A Delsarte–Yudin test of the axes through an eigenspace embedding of the M23 graph as a ground state of 1/r² on ℝP²¹

N = 253 undirected axes in ℝ²² act as classical particles. Two at an angle θ have the distance r = sin θ. The energy E sums 1/r² over all 31878 pairs, and E₀ is its minimum. The candidate is the axes through the vertices of the M23 graph, which is distance-regular with intersection array {112, 75; 1, 60}, projected on the eigenspace −26 of its adjacency matrix and normalized.

Bounds are rounded outwards (lower ones down, upper ones up). Unlike other decimals, differences from a bound (also as percentages) use its printed value.

A vertex has 112, 140 others at graph distances 1, 2. The eigenvalue equation for the inner products t_i at distance i reads 112t₁ = −26, 1 + 36t₁ + 75t₂ = −26t₁, so they are −13/56, 5/28. Their squares sum to 23/2 over all vertices, which confirms the dimension 253/(23/2) = 22. For axes these inner products are squared.

With t = cos²θ, a pair has f(t) = 1/(1 − t). The zonal polynomials of ℝP²¹ are P₁ = (22t − 1)/21, P₂ = (208t² − 48t + 1)/161, P₃ = (1456t³ − 728t² + 78t − 1)/805, … Decimals are calculated from unrounded values, and then rounded.
t | partners n | f | P₁ | P₂ | P₃
25/784 | 140 | 784/759 | −39/2744 | −533/268912 | 0.00098659
169/3136 | 112 | 3136/2967 | 97/10976 | −0.0061035 | 0.0016361
So E/N = ½ Σ n f = 186592/1419. The candidate's structure factors S_k = 1 + Σ n P_k are S₁ = 0, S₂ = 1495/38416, S₃ = 1.3214, so it's a 1-design. Any configuration's S_k are sums of squares, and for h = Σ c_k P_k,
2E/N = 253c₀ − h(1) + Σ n (f − h) + Σ_(k≥1) c_k S_k.
A bound needs h ≤ f and c₁, c₂, … ≥ 0.

Interpolating f at its own 25/784, 25/784, 169/3136, 169/3136 gives Newton coefficients 784/759, 614656/576081, 1.1277351, 1.1919707, and h = 1.0523799 + 1.24273 P₁ + 1.2256637 P₂ + 0.65902228 P₃. It proves E₀/N ≥ 131.0361, and misses the candidate by (c₂S₂ + c₃S₃)/2 ≈ 0.459.

With S₁ = 0 the 252 partners have the mean t = 1/24, so Jensen's inequality suggests a tangent there. At t = 1/24, f = 24/23 and f′ = 576/529, so the tangent is h = 6096/5819 + (6048/5819) P₁. The slack f − h = (576/529)(t − 1/24)²/(1 − t) is nonnegative on [0, 1). Hence E₀/N ≥ (253c₀ − h(1))/2 = (253 × 6096/5819 − 48/23)/2, and
131.4782 ≤ E₀/N ≤ 131.4955.

These bounds differ by 0.0173, which is 1.5% of the 1.14 saved over random positions. Of the slack, 43.9% comes from t = 25/784 and 56.1% from t = 169/3136.